How much charge puts FO¹⁶⁺'s 3dδ level at −12.5?

An electron in ℝ³ has H = −½Δ − λ(9/r_A + 8/r_B) in atomic units, with A and B fixed 0.6 apart. 3dδ is the lowest level with axial angular momentum 2. We enclose the coupling λ at which its energy is −12.5.

Bounds are rounded outwards (lower ones down, upper ones up), and the denominator ⟨P·WP⟩ is rounded down. Gaps come from the printed bounds.

Put ξ = (r_A+r_B)/0.6, η = (r_B−r_A)/0.6 and ψ = (x+iy)²e^(−1.5ξ)P(ξ,η), with AB along z. Times 2r_Ar_B, the equation becomes LP = λWP, with W = 10.2ξ + 0.6η ≥ 9.6 and
LP = −(ξ²−1)(P_ξξ − 3P_ξ) − 6ξ(P_ξ − 1.5P) − (1−η²)(P_ηη − 2.25P) + 6ηP_η.
L is symmetric for the weight [(ξ²−1)(1−η²)]²e^(−3ξ), under which ξ and η are independent, with ⟨ξ⟩ = 47/21, ⟨ξ²⟩ = 115/21, ⟨ξ³⟩ = 925/63, ⟨ξ⁴⟩ = 8153/189, ⟨η²⟩ = 1/7, ⟨η⁴⟩ = 1/21, ⟨η⁶⟩ = 5/231 and ⟨η⁸⟩ = 5/429.

λ is the lowest eigenvalue of this problem, and Temple's bound needs a floor ρ under the second. The values of 1/λ are the eigenvalues of the attraction relative to −½Δ + 12.5. For one charge Z they are (1/5)Z times 1/3 (once), 1/4, 1/5, …, from hydrogen's levels at m = 2. By Weyl's inequality, the sum's second is at most A's second plus B's first. So 1/λ₂ ≤ (9/5)(1/4) + (8/5)(1/3), and ρ = 60/59 will do. Adding the two top ones already gives λ ≥ 15/17.

L acts as
L(1) = 2.25 + 9ξ − 2.25η²,
L(ξ) = −3 − 3.75ξ + 12ξ² − 2.25ξη²,
L(η²) = −2 + 16.25η² + 9ξη² − 2.25η⁴,
L(η) = 8.25η + 9ξη − 2.25η³,
so P = 8 + ξ + η + 2η² has LP = 11 + 68.25ξ + 8.25η + 12ξ² + 9ξη + 14.5η² + 15.75ξη² − 2.25η³ − 4.5η⁴ and WP = 81.6ξ + 4.8η + 10.2ξ² + 10.8ξη + 0.6η² + 20.4ξη² + 1.2η³.
Then ⟨P·LP⟩/⟨P·WP⟩ ≈ 2555.948/2650.261, the mean, is between 0.96441 and 0.96442, so λ ≤ 0.96442. The residual f = LP − 0.96WP is
11 − 10.086ξ + 3.642η + 2.208ξ² − 1.368ξη + 13.924η² − 3.834ξη² − 3.402η³ − 4.5η⁴.
Averaged over η, f² is about 167.768 − 275.062ξ + 170.157ξ² − 46.9585ξ³ + 4.87526ξ⁴, and its exact coefficients give ⟨f²⟩ ≤ 4.81. The variance is at most ⟨f²/W⟩/⟨P·WP⟩, and W ≥ 9.6 puts that under 4.81/(9.6×2650.261) ≤ 0.000190. Temple's bound, mean − variance/(ρ − mean), is λ ≥ 0.96441 − 0.000190/(60/59 − 0.96442) ≥ 0.9607.

Goerisch's device recovers what W ≥ 9.6 wastes: for any polynomial w, ⟨f²/W⟩ ≤ 2⟨fw⟩ − ⟨Ww²⟩ + ⟨(f−Ww)²⟩/9.6. From 0.502 at w = 0, the best w of degrees (0,1) in ξ and η gives 0.396 (λ ≥ 0.96156), (1,2) gives 0.284 (λ ≥ 0.96237), (1,4) gives 0.278 (λ ≥ 0.96241), (2,6) gives 0.193 (λ ≥ 0.96302) and (4,8) gives 0.175 (λ ≥ 0.96315).

At w = 0, dropping any term but the 8 from 8 + ξ + η + 2η² leaves [0.929, 0.967] without ξ, [0.949, 0.965] without 2η² and [0.9568, 0.9648] without η.

Lehmann's method maximizes Temple's bound over all P of given degrees in ξ and η, still with ρ = 60/59. The small w has the same degrees as P, and the large w, which the gap refers to, one more in ξ and two more in η. Each row raises whichever degree turns out to help more.
degrees | λ ≥ (small w) | λ ≥ (large w) | λ ≤ | gap/λ | time
(0,0) | 0.922 | 0.944 | 0.967 | 2.4% | 2 ms
(1,0) | 0.9481 | 0.9575 | 0.9653 | 0.81% | 6 ms
(1,1) | 0.9514 | 0.9587 | 0.9649 | 0.64% | 10 ms
(1,2) | 0.96299 | 0.96359 | 0.96440 | 0.084% | 20 ms
(2,2) | 0.96413 | 0.96423 | 0.96436 | 0.013% | 40 ms
(3,2) | 0.964259 | 0.964306 | 0.964351 | 0.0047% | 70 ms
(3,3) | 0.964311 | 0.964329 | 0.964350 | 0.0022% | 0.1 s
(4,3) | 0.9643287 | 0.9643395 | 0.9643493 | 0.0010% | 0.2 s
(4,4) | 0.9643452 | 0.9643466 | 0.9643490 | 0.00025% | 0.3 s

By scaling, charges 9 and 8 at the distance 0.6λ have the energy (−12.5)/λ². By the virial theorem, distance times energy falls as they part, so FO¹⁶⁺ at 0.6 has 3dδ below (−12.5)/0.964349 ≤ −12.96.